The first gap of a non-separable two-dimensional optical lattice, without searching the zone

An atom in the infinite continuum has H = −(∂x² + ∂y²) + V, of period 2π in each coordinate, with

V = −C₁ − 1.5 C₂ + 0.6 C₃
C₁ = cos x
C₂ = cos y
C₃ = cos x cos y

All quantities are dimensionless, and Eₙ(k) is the nth Bloch level. Bound Δ = min E₂(k) − max E₁(k).

Bounds are rounded outwards (lower ones down, upper ones up). Percentages and bounds on Δ come from the printed numbers.

First compare with separable potentials. For factors in [−1, 1], a product falls short of 1 by at most the sum of their shortfalls, and is at most the mean of their squares. Both bounds are exact at the origin:

−1 + cos x + cos y ≤ C₃ ≤ 1/2 + (1/4) cos 2x + (1/4) cos 2y
V ≥ V₋ = −0.6 − 0.4 cos x − 0.9 cos y
V ≤ V₊ = 0.3 − cos x + 0.15 cos 2x − 1.5 cos y + 0.15 cos 2y

Their bands are sums of one-dimensional bands, whose edges are periodic or antiperiodic levels. Leaving out the constants:

axis | V₋: band 1 starts above | V₋: band 2 starts above | V₊: band 1 ends below
x | −0.076 | 0.427 | −0.320
y | −0.319 | 0.576 | −0.658

So E₁ ≤ 0.3 − 0.32 − 0.658 = −0.678 and, exciting along x, E₂ ≥ −0.6 + 0.427 − 0.319 = −0.492. That proves Δ ≥ 0.186.

Next put walls at x, y = ±π. Every Bloch state is allowed by free (Neumann) walls, and every state within hard (Dirichlet) walls obeys any Bloch condition. So at all k, E₂ is at least the second free level N₂, and E₁ at most the first hard level D₁. The box's states separate by parity. Term by term V ≥ −(1×1 + 1.5×1 + 0.6×1) = −3.1, and subdividing the cell proves V ≥ v = −1.91.

The factor cosⁿ(x/2) vanishes on the walls, and has ⟨−∂x²⟩ = n²/(8n − 4) and ⟨cos hx⟩ = n!²/[(n − h)!(n + h)!]. The product with n = 2 and 2 has kinetic energy 1/3 + 1/3, and ⟨C₁⟩ = 2/3, ⟨C₂⟩ = 2/3 and ⟨C₃⟩ = 4/9. So D₁ ≤ −0.733, which with the bound from V₋ gives Δ ≥ 0.241.

N₂ is the least of the second all-even free level and the other parities' lowest ones. To see how one is bounded, take the lowest that is odd only in x.

function | kinetic energy t | mean square
f₁ = sin(x/2) | 0.25 | 1/2
f₂ = sin(x/2) cos y | 1.25 | 1/4
f₃ = sin(3x/2) | 2.25 | 1/2
f₄ = sin(3x/2) cos y | 3.25 | 1/4
f₅ = sin(x/2) cos 2y | 4.25 | 1/4
f₆ = sin(3x/2) cos 2y | 6.25 | 1/4

C₁f₁ = −(1/2) f₁ + (1/2) f₃
C₂f₁ = f₂
C₃f₁ = −(1/2) f₂ + (1/2) f₄
Vf₁ = 0.5 f₁ − 1.8 f₂ − 0.5 f₃ + 0.3 f₄
C₁f₂ = −(1/2) f₂ + (1/2) f₄
C₂f₂ = (1/2) f₁ + (1/2) f₅
C₃f₂ = −(1/4) f₁ + (1/4) f₃ − (1/4) f₅ + (1/4) f₆
Vf₂ = −0.9 f₁ + 0.5 f₂ + 0.15 f₃ − 0.5 f₄ − 0.9 f₅ + 0.15 f₆

Orthogonal to f₁ and f₂, H ≥ t + v ≥ 2.25 − 1.91 = 0.34. So E = −0.35 is a lower bound if the Schur complement of H − E on f₁ and f₂ is nonnegative. Each other function lowers that by at most the product of its couplings over t + v − E, which leaves 1/2 × [[a, b], [b, c]], with
a = 1.1 − 0.25/0.69 − 0.045/1.69 ≥ 0.711
c = 1.05 − 0.0225/0.69 − 0.125/1.69 − 0.405/2.69 − 0.01125/4.69 ≥ 0.79
|b| = |−0.9 + 0.075/0.69 + 0.075/1.69| ≤ 0.747
As a > 0 and ac ≥ b², this level is at least −0.35. That is above the −0.492 from V₋.

In large bases of sines and cosines, Ritz's method and a Schur complement, with V ≥ −1.91 on the omitted functions, give:

walls | first function | its energy | lowest level | second level
free | 1 | 0 | [−0.870, −0.869] | [0.387, 0.388]
free | sin(y/2) | 1 | [0.227, 0.228] | –
free | sin(x/2) | 0.75 | [−0.22194, −0.22193] | –
free | sin(x/2) sin(y/2) | 1.9 | [1.210, 1.211] | –
hard | cos(x/2) cos(y/2) | −0.6 | [−0.77311, −0.77310] | –

So N₂ ≥ −0.22194, from the sin(x/2) level, D₁ ≤ −0.77310, and Δ ≥ 0.55116. Conversely, E₂ ≤ −0.22193 at k = (1/2, 0) and E₁ ≥ −0.77311 at (1/2, 1/2), so Δ ≤ 0.55118. Reflected in the walls, a box's states are Bloch states, and here the walls lose nothing within the precision. Smaller bases, with at least one function for each level, fall short of that upper bound on Δ as follows.

kinetic energy up to | free functions | N₂ ≥ | D₁ ≤ | Δ ≥ | relative shortfall | time
1 | 6 | −1.46 | −0.59 | −0.87 | 258% | 33 ms
2.5 | 13 | −0.306 | −0.770 | 0.464 | 16% | 0.1 s
5 | 22 | −0.2225 | −0.7705 | 0.5480 | 0.58% | 38 ms
10 | 39 | −0.22194 | −0.77309 | 0.55115 | 0.0054% | 73 ms

Moving one pair of walls to 0 and 2π gives N₂ ≥ −0.799 and D₁ ≤ −0.212 for x; N₂ ≥ −0.847 and D₁ ≤ 0.257 for y. Each of these fails to separate the bands.